Raising a lower bound with T1 and T2 operators, a few at a time: 6 electrons in 5 orbitals of the anion C=N[CH2-]

The anion C₂H₄N⁻ (SMILES C=N[CH2-], with its heavy atoms numbered from the left). Bond lengths in Å: C1–N, N–C3 1.30; C3–H7 1.09. We keep 6 electrons in 5 localized RHF/cc-pVDZ orbitals, and freeze the other 18. Filled in the mean field: 1 = σ(C3–H7), 2 = π(C1–N), 3 = π(N–C3). Empty: 4 = π*(C1–N–C3), 5 = σ*(C3–H7).

Let a_p and b_p remove an up and a down electron from orbital p, and E_pq = a_p†a_q + b_p†b_q. Then H = Σ h_pq E_pq + ½ Σ (pq|rs) (E_pq E_rs − δ_qr E_ps) is defined by these rounded integrals, with h_pq = h_qp and (pq|rs) = (qp|rs) = (rs|pq). Any others are set to zero. That can drop small repulsion integrals, apart from their mean field, which we add to h. With that and the rounding, this H is only a model of the active space. Energies are in millihartree.
h11 = −2308, h22 = −1536, h33 = −1925, h44 = −1508, h55 = −1460, h15 = −215, h23 = −146, h24 = 192, h34 = −84
(11|11) = 688, (11|22) = 201, (11|33) = 408, (11|44) = 311, (11|55) = 634, (22|22) = 466, (22|33) = 287, (22|44) = 410, (22|55) = 211, (33|33) = 466, (33|44) = 410, (33|55) = 419, (44|44) = 501, (44|55) = 326, (55|55) = 637
(12|12) = 2, (13|13) = 28, (14|14) = 12, (15|15) = 151, (23|23) = 25, (24|24) = 101, (34|34) = 101, (35|35) = 18, (45|45) = 10
(11|15) = 4, (11|23) = −11, (11|24) = −58, (11|34) = 91, (22|15) = 29, (22|23) = 19, (22|24) = 40, (22|34) = −78, (33|15) = 86, (33|23) = 19, (33|24) = −78, (33|34) = 40, (44|15) = 62, (44|23) = 47, (44|24) = −67, (44|34) = −67, (55|15) = 14, (55|23) = −8, (55|24) = −59, (55|34) = 91
(12|13) = −6, (12|14) = −4, (12|35) = −4, (12|45) = −3, (13|14) = 18, (13|25) = −4, (13|35) = 18, (13|45) = 14, (14|25) = −3, (14|35) = 13, (14|45) = 10, (15|23) = −3, (15|24) = −14, (15|34) = 30, (23|24) = −36, (23|34) = −36, (24|34) = 13, (25|35) = −3, (25|45) = −3, (35|45) = 13

E₀ is the lowest energy of this finite-basis H for N↑ = 3 up and N↓ = 3 down electrons. Write u_p = a_p†a_p and d_p = b_p†b_p for the occupations. ⟨H⟩ is linear in the moments, the expectation values of normal-ordered products, which make up the reduced density matrices (RDMs). As H is real, we can take the state to be real, so that a product and its adjoint have the same moment. We also average every state over exchanging up and down, so that ⟨d1⟩ = ⟨u1⟩ and so on. Minimizing ⟨H⟩ over all values of the moments that meet a chosen set of necessary conditions is a semidefinite program, and gives a lower bound (the variational 2-RDM method, or bootstrap).

The N-representability conditions that we impose are:
- Sum rules: ⟨(N↑ − 3)X⟩ = ⟨(N↓ − 3)X⟩ = 0, where X is 1, a_p†a_q or b_p†b_q.
- The square O†O has ⟨O†O⟩ ≥ 0 for every real combination O of the operators in a chosen basis, so that their moment matrix ⟨A†B⟩ is positive semidefinite. It has a block for each way of changing N↑ and N↓, up to exchanging them: a†a (with b†b and 1), a†b, aa, ba, a†a†, a†b†, a and a†. Complete blocks give the P (pair), Q (hole pair) and G (particle–hole) conditions.

For a cubic operator O, the three-body terms cancel in the anticommutator {O†, O} = O†O + OO†, which we take as its square. So ⟨{O†, O}⟩ ≥ 0 is one more condition on the same moments (Erdahl). Cubic operators in the basis get blocks of their own, with entries ⟨{A†, B}⟩. The blocks are a†aa (with b†ba) and b†aa, which if complete give the T2 condition, and aaa and baa, which give T1.

This H is small enough to diagonalize, so we do that first. To make a trial state, we take the main kets of the exact lowest state, and optimize and round their amplitudes. This trial state, which we don't normalize, gives an upper bound. In its kets, pq creates the singlet pair a_p†b_q† + a_q†b_p†, and pp creates a_p†b_p†.
ψ = 1000|11 22 33⟩ − 114|11 22 44⟩ − 114|11 33 44⟩ − 85|22 33 55⟩ − 15|11 22 34⟩ + 15|13 22 45⟩ − 14|11 24 33⟩ − 10|11 22 55⟩ + 10|22 44 55⟩ + 10|33 44 55⟩ − 6|15 22 34⟩ + 6|15 24 33⟩ − 5|12 33 45⟩ − 5|22 33 44⟩ − 4|15 22 44⟩ + 4|15 33 44⟩ − 3|11 23 55⟩ + 2|22 34 55⟩
Its energy is U ≈ −6482.438, and its correlation energy, counted from its first ket, is 38. The orbitals hold 1.98, 1.97, 1.97, 0.05 and 0.02 electrons, each rounded separately. By the gap we mean U minus the lower bound, and by a gain or loss a rise or fall of the lower bound. We also use E₀ to judge our progress and decide when to stop.

We start with every linear and quadratic operator in the basis. The bound is then −6483.847.

At each step we look for single operators or small groups that would rule out the current minimizer, and shortlist them, mainly by cheap estimates that use ψ. We try each candidate by solving again, and keep the one that raises the bound most per operator. Those that we show or work through are picked afterwards: the winner, and a sample that favours large gains and violations. Choices are made before rounding, and ties or very near ties are broken arbitrarily. Gains, losses and computed bounds follow from the rounded gaps, so a very small gain or loss shows as zero. Moments, matrix entries, weights and other diagnostics are each rounded from unrounded values, so they can disagree in the last digits, or show as zero when small. Numbers are computed in floating point unless they are called proved. Proved bounds are rounded outwards, and the windows between them come from the printed numbers, as do percentages. By the minimizer we mean the optimal moments, taken near their analytic centre if they aren't unique.

In tables, O combines the new operators, and perhaps some already in the basis, so that its square has a negative average at the minimizer.

Steps 1 to 13, showing only what we keep:
step | gap | add | O | ⟨{O†, O}⟩ | in ψ | gain
1 | 1.409 | b1†a5a3, b3†a4a3 | b3†a4a3 − 0.2 b1†a5a3 | −0.00091 | 0.000085 | 0.276
2 | 1.133 | b1†a4a1 | b1†a4a1 + 0.3 b1†a5a3 | −0.00064 | 0.00049 | 0.132
3 | 1.001 | b3†a5a1 | b3†a5a1 − 0.9 b3†a4a3 + 0.3 b1†a5a3 | −0.00087 | 0.00034 | 0.113
4 | 0.888 | b5†a5a4 | b5†a5a4 − 0.6 b3†a5a1 | −0.00042 | 0.00010 | 0.130
5 | 0.758 | b1†a5a2 | b1†a4a1 − 0.2 b1†a5a2 + 0.2 b1†a5a3 | −0.00054 | 0.00023 | 0.095
6 | 0.663 | b5†a3a1 | b3†a5a1 − 0.9 b3†a4a3 + 0.15 b1†a5a3 − 0.02 b5†a3a1 | −0.00022 | 0.00017 | 0.065
7 | 0.598 | b4†a5a1 | b4†a5a1 − 0.5 b5†a5a4 | −0.00066 | 0.00014 | 0.075
8 | 0.523 | b2†a5a1 | b2†a5a1 − b3†a5a1 + 0.02 b5†a3a1 | −0.00036 | 0.00020 | 0.057
9 | 0.466 | b5†a4a1 | b4†a5a1 − 0.3 b3†a5a1 + 0.05 b5†a4a1 | −0.000072 | 0.000085 | 0.034
10 | 0.432 | b2†a4a3, b3†a4a2 | b5†a5a4 − 0.7 b3†a4a2 − 0.6 b2†a4a3 | −0.00058 | 0.00029 | 0.062
11 | 0.370 | b4†a4a3 | b4†a5a1 + 0.6 b1†a4a1 + 0.4 b4†a4a3 + 0.15 b1†a5a3 − 0.07 b1†a5a2 + 0.06 b2†a4a3 | −0.000095 | 0.00011 | 0.026
12 | 0.344 | b5†a5a3 | b3†a5a1 + 0.8 b5†a5a4 − 0.7 b5†a5a3 + 0.5 b4†a4a3 − 0.2 b5†a4a1 + 0.1 b1†a5a3 | −0.00022 | 0.00083 | 0.026
13 | 0.318 | b1†a3a1 | b1†a3a1 − 0.6 b3†a5a1 + 0.5 b4†a4a3 + 0.3 b1†a4a1 | −0.00028 | 0.00025 | 0.021

The dual solution is a certificate: it writes ⟨H⟩ as the bound plus nonnegative terms, such as weighted squares. A term's slack is its value in ψ, so the slacks add up to the gap and show where the bound, or ψ, falls short. In a tight certificate, an operator's square can therefore have a large weight only if the operator nearly annihilates ψ. A certificate's split into squares isn't unique, so squares that we quote in different places can come from different splits. If a square averages to −v at the minimizer, forcing it up to zero should raise the bound by about kv²/2, where k is its stiffness. A new operator often gains more than that, since it allows other squares too. One extra solve gives the stiffness of every square: 1/k = gᵀ(∇²Φ)⁻¹g, where g is the gradient of that average with respect to the independent moments, and Φ = −μ Σ log det is the interior-point solver's barrier, summed over the blocks and scalar inequalities, at the central path's point with μ = gap/200.

Step 14. The gap is 0.297. We try 16 candidates, and show 9.
Terms with most slack, taking at most one from each block: the square of a1†a5 + b1†b5 + 0.19 a3†a4 − 0.48 + … with weight 403 has 0.06; the square of b3†a5a1 − 0.56 b3†a4a3 − 0.51 b4†a5a1 + 0.5 b1†a4a1 + … with weight 358 has 0.031; the square of a1†a5† − 0.42 a2†a4† + 0.3 a3†a4† + 0.04 a2†a3† with weight 167 has 0.022.
add | lowest eigenvector of the enlarged matrix | eigenvalue −v | eigenvector's square in ψ | k | kv²/2 | gain
b1†b4a1, b1†b5a3, b5†b4a5 | b1†b4a1 + 0.2 b5†b4a5 + 0.2 b1†b5a3 | −0.00024 | 0.00015 | 1100000 | 0.032 | 0.028
b1†a2a1 | 0.6 b1†a3a1 − 0.5 b1†a2a1 − 0.5 b1†a4a1 + 0.2 b3†a4a2 + … | −0.00023 | 0.000093 | 870000 | 0.023 | 0.026
b2†a3a2 | 0.6 b3†a4a3 + 0.5 b1†a4a1 − 0.4 b2†a3a2 + 0.3 b5†a5a4 + … | −0.000030 | 0.000036 | 2600000 | 0.001 | 0.003
b2†a4a2 | 0.7 b2†a4a2 − 0.4 b1†a4a1 + 0.4 b3†a4a3 − 0.3 b5†a5a4 + … | −0.00015 | 0.000036 | 170000 | 0.002 | 0.007
b3†a3a2 | 0.7 b1†a3a1 − 0.4 b3†a3a2 − 0.3 b1†a4a1 + 0.3 b3†a4a2 + … | −0.00012 | 0.000048 | 1200000 | 0.009 | 0.012
b5†a2a1 | 0.5 b2†a5a1 + 0.5 b1†a4a1 + 0.4 b2†a4a3 + 0.006 b5†a2a1 + … | −0.000023 | 0.000058 | 30000000 | 0.008 | 0.008
b3a3a1, b4a3a1, b5a5a1 | b5a5a1 + 0.05 b4a3a1 + 0.012 b3a3a1 | −0.00020 | 0.000070 | 2100000 | 0.042 | 0.038
b5a5a1 | b5a5a1 | −0.000037 | 0.00014 | 1200000 | 0.001 | 0.001
b3a3a2, b4a4a2 | b4a4a2 + 0.1 b3a3a2 | −0.00025 | 0.000068 | 850000 | 0.027 | 0.032
We keep b1†a2a1, which takes two electrons from σ(C3–H7) and π(C1–N) and puts one into σ(C3–H7). The new certificate has b1†a2a1 in the square of b1†a3a1 − 0.68 b1†a2a1 − 0.66 b1†a4a1 − 0.5 b4†a5a1 + …, with weight 80, and its cross terms with b1†a2a1 supply −71 of the coefficient −232 of ⟨d1a2†a4⟩ in ⟨H⟩.

Step 15. The gap is 0.271. We try 15 candidates.
Slack in each block or other part of the certificate, leaving out any that rounds to zero: a†a 0.113, a†b 0.028, ba 0.010, a†a† 0.011, a†b† 0.028, b†aa 0.081.
As a check, we then solve for each operator not yet in block b†aa, with these gains: b1†a5a1 → 0.000; b1†a3a2 → 0.000; b1†a4a2 → 0.000; b1†a4a3 → 0.000; b1†a5a4 → 0.013; b2†a2a1 → 0.000; b2†a3a1 → 0.000; b2†a4a1 → 0.000; b2†a3a2 → 0.009; b2†a4a2 → 0.011; b2†a5a2 → 0.000; b2†a5a3 → 0.000; b2†a5a4 → 0.000; b3†a2a1 → 0.000; b3†a3a1 → 0.000; b3†a4a1 → 0.000; b3†a3a2 → 0.017; b3†a5a2 → 0.000; b3†a5a3 → 0.000; b3†a5a4 → 0.000; b4†a2a1 → 0.000; b4†a3a1 → 0.000; b4†a4a1 → 0.000; b4†a3a2 → 0.014; b4†a4a2 → 0.016; b4†a5a2 → 0.000; b4†a5a3 → 0.000; b4†a5a4 → 0.000; b5†a2a1 → 0.009; b5†a5a1 → 0.000; b5†a3a2 → 0.000; b5†a4a2 → 0.000; b5†a5a2 → 0.008; b5†a4a3 → 0.000.
The best of these is also the best of our candidates. We keep b3†a3a2, which takes two electrons from π(C1–N) and π(N–C3) and puts one into π(N–C3).

Step 16. The gap is 0.254. We try 13 candidates, and show 8.
The minimizer has ⟨u4⟩ = 0.02691 (0.02663 in ψ). For A = b4a4a2, B = b3a4a2 and C = b3a3a2,
⟨{A†, A}⟩ = 1 − ⟨u2⟩ − 2⟨u4⟩ + ⟨u2u4⟩ + ⟨u2d4⟩ + ⟨u4d4⟩ = 0.01249
⟨{A†, B}⟩ = −⟨a3†a4⟩ + ⟨d2a3†a4⟩ + ⟨d4a3†a4⟩ = 0.00186, ⟨{B†, B}⟩ = 1 − ⟨u2⟩ − ⟨u3⟩ − ⟨u4⟩ + ⟨u2u4⟩ + ⟨u2d3⟩ + ⟨u3d4⟩ = 0.0006
⟨{A†, C}⟩ = ⟨a3†b3†b4a4⟩ = −0.1111, ⟨{B†, C}⟩ = −⟨a3†a4⟩ + ⟨u2a3†a4⟩ + ⟨d3a3†a4⟩ = −0.0148, ⟨{C†, C}⟩ = 1 − ⟨u2⟩ − 2⟨u3⟩ + ⟨u2u3⟩ + ⟨u2d3⟩ + ⟨u3d3⟩ = 0.972
So O = A − 0.3B + 0.11C has ⟨{O†, O}⟩ = −0.00028, against 0.000053 in ψ.
Adding b3a3a2, b3a4a2 and b4a4a2 would give the enlarged matrix the lowest eigenvalue −0.00024, whose eigenvector's square has stiffness 960000, which suggests a gain of 0.028. They gain 0.042, though none of them helps alone.
Other candidates:
add | eigenvector | −v | in ψ | k | kv²/2 | gain
b1†a5a4 | 0.6 b4†a5a1 − 0.4 b5†a5a3 + 0.4 b3†a4a3 + 0.01 b1†a5a4 + … | −0.000052 | 0.000057 | 6700000 | 0.009 | 0.016
b2†a4a2 | 0.7 b2†a4a2 + 0.4 b3†a4a3 + 0.4 b5†a5a4 − 0.2 b2†a5a1 + … | −0.00012 | 0.000021 | 250000 | 0.002 | 0.011
b4†a4a2 | 0.5 b1†a3a1 + 0.4 b4†a5a1 + 0.3 b4†a4a3 − 0.3 b4†a4a2 + … | −0.000055 | 0.000051 | 5400000 | 0.008 | 0.016
b5†a2a1 | 0.4 b1†a2a1 + 0.4 b2†a5a1 + 0.4 b1†a4a1 + 0.008 b5†a2a1 + … | −0.000041 | 0.000049 | 26000000 | 0.022 | 0.018
b3a3a1, b3a4a1, b5a5a1 | b5a5a1 + 0.04 b3a4a1 + 0.013 b3a3a1 | −0.00014 | 0.000064 | 2100000 | 0.021 | 0.023
b3a3a1, b5a5a1 | b5a5a1 + 0.013 b3a3a1 | −0.00012 | 0.000049 | 1900000 | 0.014 | 0.016
b3a3a2, b4a4a2 | b4a4a2 + 0.1 b3a3a2 | −0.00020 | 0.000068 | 900000 | 0.018 | 0.023
We keep b5†a2a1, which takes two electrons from σ(C3–H7) and π(C1–N) and puts one into σ*(C3–H7).

Step 17. The gap is 0.236. We try 13 candidates, and show 7.
The minimizer has ⟨u4⟩ = 0.02687 (0.02663 in ψ). For A = b4a4a2 and B = b3a3a2,
⟨{A†, A}⟩ = 1 − ⟨u2⟩ − 2⟨u4⟩ + ⟨u2u4⟩ + ⟨u2d4⟩ + ⟨u4d4⟩ = 0.01252
⟨{A†, B}⟩ = ⟨a3†b3†b4a4⟩ = −0.1112, ⟨{B†, B}⟩ = 1 − ⟨u2⟩ − 2⟨u3⟩ + ⟨u2u3⟩ + ⟨u2d3⟩ + ⟨u3d3⟩ = 0.972
So O = A + 0.11B has ⟨{O†, O}⟩ = −0.00018, against 0.000084 in ψ.
Adding b3a3a2 and b4a4a2 would give eigenvalue −0.00020 and stiffness 880000, so we expect 0.018. They gain 0.022, though neither helps alone.
Other candidates:
add | eigenvector | −v | in ψ | k | kv²/2 | gain
b1†a5a4 | 0.6 b4†a5a1 − 0.4 b5†a5a3 + 0.4 b3†a4a3 + 0.01 b1†a5a4 + … | −0.000058 | 0.000060 | 5800000 | 0.010 | 0.018
b2†a4a2 | 0.8 b2†a4a2 + 0.4 b3†a4a3 − 0.2 b2†a5a1 − 0.2 b3†a4a2 + … | −0.000088 | 0.000015 | 640000 | 0.002 | 0.010
b4†a3a2 | 0.8 b3†a4a2 − 0.3 b3†a3a2 − 0.3 b2†a4a3 − 0.1 b4†a3a2 + … | −0.000086 | 0.000021 | 5400000 | 0.020 | 0.031
b4†a4a2 | 0.5 b1†a3a1 + 0.4 b4†a5a1 − 0.3 b2†a5a1 − 0.3 b4†a4a2 + … | −0.000052 | 0.000043 | 6800000 | 0.009 | 0.017
b3a3a1, b3a4a1, b5a5a1 | b5a5a1 + 0.03 b3a4a1 + 0.013 b3a3a1 | −0.00013 | 0.000061 | 2100000 | 0.018 | 0.024
b3a3a2, b3a4a2, b4a4a2 | b4a4a2 − 0.3 b3a4a2 + 0.1 b3a3a2 | −0.00024 | 0.000046 | 940000 | 0.027 | 0.039
We keep b4†a3a2, which takes two electrons from π(C1–N) and π(N–C3) and puts one into π*(C1–N–C3). To see why b3†a4a2 and b4†a3a2 go together, note that b3†a4a2|11 22 44⟩ = −b4†a3a2|11 22 33⟩. These kets have amplitudes −114 and 1000 in ψ, so they cancel in b3†a4a2 − 0.11 b4†a3a2. Its square averages to 0.00029 in ψ, against 0.013 for b3†a4a2 alone.

Step 18. The gap is 0.205. We try 13 candidates, and show 6.
Terms with most slack: the square of a1†a5 + b1†b5 + 0.32 a3†a4 − 0.52 + … with weight 311 has 0.05; the square of b3†a5a1 + 0.73 b1†a4a1 − 0.67 b3†a4a3 − 0.62 b1†a3a1 + … with weight 193 has 0.025.
The minimizer has ⟨u4⟩ = 0.02689 (0.02663 in ψ). For A = b4a4a2 and B = b3a3a2,
⟨{A†, A}⟩ = 1 − ⟨u2⟩ − 2⟨u4⟩ + ⟨u2u4⟩ + ⟨u2d4⟩ + ⟨u4d4⟩ = 0.01254
⟨{A†, B}⟩ = ⟨a3†b3†b4a4⟩ = −0.11114, ⟨{B†, B}⟩ = 1 − ⟨u2⟩ − 2⟨u3⟩ + ⟨u2u3⟩ + ⟨u2d3⟩ + ⟨u3d3⟩ = 0.972
So O = A + 0.11B has ⟨{O†, O}⟩ = −0.00015, against 0.000084 in ψ.
Adding b3a3a2 and b4a4a2 would give eigenvalue −0.00017 and stiffness 1100000, so we expect 0.016. They gain 0.017, though neither helps alone.
Other candidates:
add | eigenvector | −v | in ψ | k | kv²/2 | gain
b1†a5a4 | 0.6 b4†a5a1 − 0.4 b5†a5a3 + 0.4 b3†a4a3 + 0.01 b1†a5a4 + … | −0.000047 | 0.000058 | 7100000 | 0.008 | 0.013
b5†a5a2 | 0.5 b1†a2a1 − 0.4 b3†a3a2 − 0.4 b4†a5a1 − 0.2 b5†a5a2 + … | −0.000030 | 0.000015 | 20000000 | 0.009 | 0.009
b3a3a1, b5a5a1 | b5a5a1 + 0.011 b3a3a1 | −0.00013 | 0.000043 | 2400000 | 0.020 | 0.023
b3a3a1, b5a5a1, b4a5a3 | b5a5a1 + 0.1 b4a5a3 + 0.008 b3a3a1 | −0.00014 | 0.000024 | 2700000 | 0.026 | 0.033
b3a3a2, b3a4a2, b4a4a2 | b4a4a2 − 0.2 b3a4a2 + 0.1 b3a3a2 | −0.00019 | 0.000045 | 1200000 | 0.022 | 0.025
We keep b1†a5a4, which takes two electrons from π*(C1–N–C3) and σ*(C3–H7) and puts one into σ(C3–H7).

Step 19. The gap is 0.192. We try 13 candidates, and show 8.
Slack by part: a†a 0.091, a†b 0.004, ba 0.009, a†a† 0.004, a†b† 0.017, b†aa 0.067.
The minimizer has ⟨u5⟩ = 0.00849 (0.00817 in ψ). For A = b5a5a1 and B = b3a3a1,
⟨{A†, A}⟩ = 1 − ⟨u1⟩ − 2⟨u5⟩ + ⟨u1u5⟩ + ⟨u1d5⟩ + ⟨u5d5⟩ = 0
⟨{A†, B}⟩ = ⟨a3†b3†b5a5⟩ = −0.0104, ⟨{B†, B}⟩ = 1 − ⟨u1⟩ − 2⟨u3⟩ + ⟨u1u3⟩ + ⟨u1d3⟩ + ⟨u3d3⟩ = 0.98
So O = A + 0.01B has ⟨{O†, O}⟩ = −0.00011, against 0.000042 in ψ.
Adding b3a3a1 and b5a5a1 would give eigenvalue −0.00011 and stiffness 2400000, so we expect 0.015. They gain 0.020, though neither helps alone.
Other candidates:
add | eigenvector | −v | in ψ | k | kv²/2 | gain
b4†a4a2 | 0.5 b1†a3a1 + 0.4 b4†a5a1 + 0.4 b4†a4a3 − 0.3 b4†a4a2 + … | −0.000045 | 0.000021 | 6400000 | 0.006 | 0.013
b5†a5a2 | 0.5 b4†a5a1 − 0.5 b1†a2a1 + 0.4 b3†a3a2 + 0.2 b5†a5a2 + … | −0.000033 | 0.000011 | 14000000 | 0.008 | 0.010
b3a3a1, b4a3a1, b5a5a1 | b5a5a1 + 0.03 b4a3a1 + 0.011 b3a3a1 | −0.00012 | 0.000055 | 2700000 | 0.019 | 0.025
b3a3a1, b5a5a1, b4a5a3 | b5a5a1 + 0.1 b4a5a3 + 0.008 b3a3a1 | −0.00013 | 0.000022 | 2800000 | 0.024 | 0.030
b5a5a1, b5a4a3 | b5a5a1 + 0.2 b5a4a3 | −0.000059 | 0.000062 | 2200000 | 0.004 | 0.007
b3a3a2, b3a4a2, b4a4a2 | b4a4a2 − 0.2 b3a4a2 + 0.1 b3a3a2 | −0.00015 | 0.000045 | 1200000 | 0.014 | 0.018
b3a3a2, b4a4a2 | b4a4a2 + 0.1 b3a3a2 | −0.00013 | 0.000068 | 1200000 | 0.010 | 0.012
We keep b4†a4a2, which takes two electrons from π(C1–N) and π*(C1–N–C3) and puts one into π*(C1–N–C3).

Step 20. The gap is 0.179. We try 12 candidates, and show 7.
The minimizer has ⟨u5⟩ = 0.00848 (0.00817 in ψ). For A = b5a5a1, B = b4a5a3 and C = b3a3a1,
⟨{A†, A}⟩ = 1 − ⟨u1⟩ − 2⟨u5⟩ + ⟨u1u5⟩ + ⟨u1d5⟩ + ⟨u5d5⟩ = 0.00001
⟨{A†, B}⟩ = ⟨a1†b5†b4a3⟩ = −0.00039, ⟨{B†, B}⟩ = 1 − ⟨u3⟩ − ⟨u4⟩ − ⟨u5⟩ + ⟨u3u5⟩ + ⟨u3d4⟩ + ⟨u4d5⟩ = 0.001
⟨{A†, C}⟩ = ⟨a3†b3†b5a5⟩ = −0.0106, ⟨{B†, C}⟩ = −⟨a1†b3†b4a5⟩ = 0.022, ⟨{C†, C}⟩ = 1 − ⟨u1⟩ − 2⟨u3⟩ + ⟨u1u3⟩ + ⟨u1d3⟩ + ⟨u3d3⟩ = 0.98
So O = A + 0.1B + 0.01C has ⟨{O†, O}⟩ = −0.00013, against 0.000029 in ψ.
Adding b3a3a1, b5a5a1 and b4a5a3 would give eigenvalue −0.00012 and stiffness 2500000, so we expect 0.018. They gain 0.026, though none of them helps alone.
Other candidates:
add | eigenvector | −v | in ψ | k | kv²/2 | gain
b2†a3a2 | 0.6 b3†a4a2 + 0.5 b2†a3a2 − 0.3 b3†a4a3 − 0.3 b1†a4a1 + … | −0.000018 | 0.000029 | 1700000 | <0.001 | 0.003
b2†a4a2 | 0.7 b2†a4a2 + 0.4 b1†a4a1 + 0.4 b5†a5a4 + 0.2 b2†a4a3 + … | −0.000043 | 0.000027 | 140000 | <0.001 | 0.001
b5†a5a2 | 0.5 b1†a2a1 − 0.5 b3†a3a2 + 0.3 b3†a4a3 − 0.2 b5†a5a2 + … | −0.000020 | 0.000034 | 11000000 | 0.002 | 0.003
b3a3a1, b4a3a1, b5a5a1 | b5a5a1 + 0.04 b4a3a1 + 0.011 b3a3a1 | −0.00012 | 0.000059 | 2400000 | 0.017 | 0.021
b3a3a1, b5a5a1 | b5a5a1 + 0.011 b3a3a1 | −0.00010 | 0.000043 | 2200000 | 0.011 | 0.015
b3a3a2, b4a4a2 | b4a4a2 + 0.1 b3a3a2 | −0.00011 | 0.000068 | 1100000 | 0.007 | 0.007
We keep b3a3a1, b5a5a1 and b4a5a3.

Step 21. The gap is 0.153. We try 19 candidates, and show 7.
add | eigenvector | −v | in ψ | k | kv²/2 | gain
b2†a4a2 | 0.7 b2†a4a2 + 0.4 b5†a5a4 + 0.3 b3†a4a3 + 0.2 b1†a4a1 + … | −0.000029 | 0.0000088 | 310000 | <0.001 | 0.001
b5†a5a2 | 0.5 b4†a5a1 + 0.4 b4†a4a2 + 0.4 b5†a5a2 + 0.4 b3†a4a2 + … | −0.000026 | 0.000011 | 5200000 | 0.002 | 0.003
b3a4a1 | b5a5a1 + 0.2 b4a5a3 + 0.04 b3a4a1 + … | −0.000018 | 0.000041 | 24000000 | 0.004 | 0.005
b1a5a1, b4a5a2 | b5a5a1 − 0.2 b1a5a1 + 0.2 b4a5a3 − 0.1 b4a5a2 + … | −0.000029 | 0.000021 | 12000000 | 0.005 | 0.010
b4a5a2 | b5a5a1 + 0.2 b4a5a3 − 0.1 b4a5a2 + … | −0.000016 | 0.000011 | 21000000 | 0.003 | 0.006
b1a5a1, b3a5a3 | 0.9 b5a5a1 − 0.4 b1a5a1 + 0.2 b4a5a3 + 0.06 b3a5a3 + … | −0.000044 | 0.000020 | 5400000 | 0.005 | 0.012
b5a4a2 | b5a5a1 + 0.2 b4a5a3 − 0.07 b5a4a2 + … | −0.0000047 | 0.000017 | 86000000 | 0.001 | 0.002
We keep b4a5a2, which takes three electrons from π(C1–N), π*(C1–N–C3) and σ*(C3–H7). Since b4a5a2 takes an electron from the nearly empty σ*(C3–H7), and its adjoint puts an electron into the nearly full π(C1–N), both nearly annihilate ψ, and its square averages to only 0.0012 there. The new certificate has b4a5a2 in the square of b5a5a1 + 0.17 b4a5a3 − 0.09 b4a5a2 + …, with weight 443, and its cross terms with b4a5a2 supply −14 of the coefficient −20 of ⟨u5a2†a3⟩ in ⟨H⟩.

Step 22. The gap is 0.147. We try 14 candidates, and show 9.
For A = b2†a4a2, B = b5†a5a4 and C = b3†a4a3,
⟨{A†, A}⟩ = ⟨u2⟩ + ⟨u2u4⟩ − ⟨u2d2⟩ − ⟨u2d4⟩ = 0.000063
⟨{A†, B}⟩ = ⟨a2†b5†b2a5⟩ = −0.000110, ⟨{B†, B}⟩ = ⟨u5⟩ + ⟨u4u5⟩ − ⟨u4d5⟩ − ⟨u5d5⟩ = 0.00021
⟨{A†, C}⟩ = −⟨a2†b3†b2a3⟩ = −0.000030, ⟨{B†, C}⟩ = ⟨a3†b5†b3a5⟩ = −0.00020, ⟨{C†, C}⟩ = ⟨u3⟩ + ⟨u3u4⟩ − ⟨u3d3⟩ − ⟨u3d4⟩ = 0.00048
So O = A + 0.8B + 0.4C has ⟨{O†, O}⟩ = −0.000054, against 0.000026 in ψ.
Adding b2†a4a2 would give eigenvalue −0.000063 and stiffness 220000, so we expect less than 0.001. It gains 0.001.
Other candidates:
add | eigenvector | −v | in ψ | k | kv²/2 | gain
b2†a3a2 | 0.6 b2†a3a2 − 0.3 b3†a4a3 − 0.3 b2†a4a3 + 0.3 b3†a4a2 + … | −0.000036 | 0.000027 | 1100000 | 0.001 | 0.002
b5†a5a2 | 0.5 b4†a4a2 + 0.4 b3†a4a2 + 0.4 b5†a5a2 + 0.4 b4†a5a1 + … | −0.000025 | 0.000013 | 4200000 | 0.001 | 0.002
b2a2a1 | b5a5a1 + 0.2 b4a5a3 − 0.1 b4a5a2 − 0.002 b2a2a1 + … | −0.0000051 | 0.000010 | 40000000 | 0.001 | 0.002
b4a3a1 | b5a5a1 + 0.1 b4a5a3 − 0.09 b4a5a2 + 0.03 b4a3a1 + … | −0.000013 | 0.000028 | 27000000 | 0.002 | 0.003
b3a4a1 | b5a5a1 + 0.1 b4a5a3 − 0.09 b4a5a2 + 0.04 b3a4a1 + … | −0.000017 | 0.000028 | 22000000 | 0.003 | 0.005
b1a5a1 | b5a5a1 − 0.2 b1a5a1 + 0.1 b4a5a3 − 0.1 b4a5a2 + … | −0.000013 | 0.000021 | 19000000 | 0.002 | 0.004
b1a5a1, b3a5a3 | 0.9 b5a5a1 − 0.5 b1a5a1 + 0.2 b4a5a3 − 0.05 b4a5a2 + … | −0.000037 | 0.000015 | 5600000 | 0.004 | 0.009
b1a5a1, b3a5a3, b3a5a4 | 0.8 b5a5a1 − 0.5 b1a5a1 + 0.3 b3a5a4 + 0.1 b4a5a3 + … | −0.000053 | 0.000020 | 2300000 | 0.003 | 0.011
We keep b3a4a1, which takes three electrons from σ(C3–H7), π(N–C3) and π*(C1–N–C3). Since b3a4a1 takes an electron from the nearly empty π*(C1–N–C3), and its adjoint puts an electron into the nearly full σ(C3–H7), both nearly annihilate ψ, and its square averages to only 0.014 there. The new certificate has b3a4a1 in the square of b5a5a1 + 0.16 b4a5a3 − 0.09 b4a5a2 + 0.021 b3a4a1 + …, with weight 457, and its cross terms with b3a4a1 supply 19 of the coefficient 52 of ⟨a3†b4†b5a5⟩ in ⟨H⟩.

Step 23. The gap is 0.142. We try 24 candidates, and show 7.
Terms with most slack: the square of a1†a5 + b1†b5 + 0.23 a3†a4 − 0.41 + … with weight 396 has 0.047; the square of b3†a5a1 + 0.59 b1†a4a1 − 0.42 b3†a4a3 + 0.3 b2†a4a3 + … with weight 379 has 0.015.
add | eigenvector | −v | in ψ | k | kv²/2 | gain
b2†a3a2 | 0.6 b2†a3a2 − 0.4 b2†a4a3 − 0.4 b3†a4a3 + 0.3 b3†a3a2 + … | −0.000032 | 0.000021 | 1800000 | 0.001 | 0.002
b2†a4a2 | 0.7 b2†a4a2 + 0.4 b5†a5a4 + 0.4 b1†a4a1 + 0.2 b4†a4a3 + … | −0.000052 | 0.000013 | 250000 | <0.001 | 0.001
b4a3a1 | b5a5a1 + 0.1 b4a5a3 − 0.09 b4a5a2 + 0.017 b4a3a1 + … | −0.0000034 | 0.000022 | 98000000 | 0.001 | 0.001
b1a5a1 | b5a5a1 − 0.2 b1a5a1 + 0.1 b4a5a3 − 0.1 b4a5a2 + … | −0.0000086 | 0.000024 | 24000000 | 0.001 | 0.002
b1a5a1, b3a5a3 | 0.9 b5a5a1 − 0.5 b1a5a1 + 0.2 b4a5a3 + 0.05 b3a5a3 + … | −0.000035 | 0.000020 | 5800000 | 0.004 | 0.008
b1a5a1, b3a5a3, b3a5a4 | 0.8 b5a5a1 − 0.5 b1a5a1 + 0.2 b3a5a4 + 0.2 b4a5a3 + … | −0.000043 | 0.000019 | 3000000 | 0.003 | 0.009
b3a5a3 | b5a5a1 + 0.2 b4a5a3 − 0.07 b4a5a2 + 0.017 b3a5a3 + … | −0.0000041 | 0.000017 | 52000000 | <0.001 | 0.001
We keep b1a5a1 and b3a5a3.

Step 24, showing only what we keep:
step | gap | add | O | ⟨{O†, O}⟩ | in ψ | gain
24 | 0.134 | b2†a3a2 | (no short one found with round coefficients and a sizeable violation) | – | – | 0.003

Step 25. The gap is 0.131. We try 11 candidates, and show 5.
Gains from some candidates: b2†a4a2 → 0.002; b5†a5a2 → 0.001; b2a2a1 → 0.001; b2a4a1, b4a4a1 and b2a5a3 → 0.003; b4a4a1 → 0.001.
A larger group can help where its members can't. So when progress is slow, we may also add many of a block's operators at once, and repeatedly drop those that the certificate needs least. Of the groups along the way that are small enough for one step (never over 14) and keep over 15% of the gain that the pruning starts with, we take the one that gains most per operator. Blocks that are hardly violated or lack fewer than four operators are left out. A dash means that the operators added gain too little to be worth pruning, or that pruning left no such group. In block a†aa the pruning starts from only 64 of the missing operators.
block | lowest eigenvalue if complete | missing operators | gain from all | group left by pruning | its gain | per operator
a†aa | −0.00020 | 175 | 0.092 | – | – | –
b†aa | −0.00016 | 28 | 0.038 | b2†a4a1, b2†a5a2, b2†a5a4, b3†a4a1, b3†a5a3, b3†a5a4, b4†a3a1, b4†a5a3, b4†a5a4 | 0.023 | 0.0026
baa | −0.000060 | 43 | 0.013 | – | – | –
We keep b2†a4a1, b2†a5a2, b2†a5a4, b3†a4a1, b3†a5a3, b3†a5a4, b4†a3a1, b4†a5a3 and b4†a5a4.

With 38 operators added, the bound is −6482.546 and the gap is 0.108. We stop here, because little is left to gain in this way.

To judge what completing one block would gain, we can add up kv²/2 over the negative eigenvectors that it would have at the last minimizer:
block | lowest eigenvalue | Σ kv²/2 | gain
a†aa | −0.00019 | 0.067 | 0.069
b†aa | −0.00013 | 0.007 | 0.015
aaa | 0 | 0 | 0.000
baa | −0.000049 | 0.004 | 0.013
Completing every cubic block would leave a gap of 0.038.

The sum-of-squares certificate for the conditions that we chose, rounded to rational numbers and verified in exact arithmetic, proves E₀ ≥ −6482.546. These are some of its main squares:
weight | operator | slack
571 | b3†a4a2 + 0.29 b4†a5a1 − 0.26 b3†a3a2 + 0.23 b1†a2a1 + … | 0.006
535 | b3†a5a1 + 0.32 b1†a4a1 + 0.26 b2†a4a3 − 0.22 b4†a5a1 + … | 0.010
398 | b3†a4a3 − 0.15 b2†a4a3 + 0.14 b4†a4a3 − 0.13 b1†a3a1 + … | 0.006
188 | b4†a5a4 − 0.84 b3†a5a3 − 0.33 b2†a5a2 − 0.29 b3†a4a1 + … | 0.003
164 | b4†a5a1 + 0.5 b2†a4a3 + 0.44 b4†a4a3 + 0.3 b2†a5a1 + … | 0.002
134 | b1†a4a1 − 0.59 b2†a3a2 + 0.38 b2†a4a3 + 0.28 b4†a4a3 + … | 0.004

With the trial state, we have proved −6482.546 ≤ E₀ ≤ −6482.437, a window of 0.109, or 0.29% of ψ's correlation energy. Our earlier diagonalization gave E₀ ≈ −6482.469, so the lower bound is off by 0.077 and the upper by 0.032.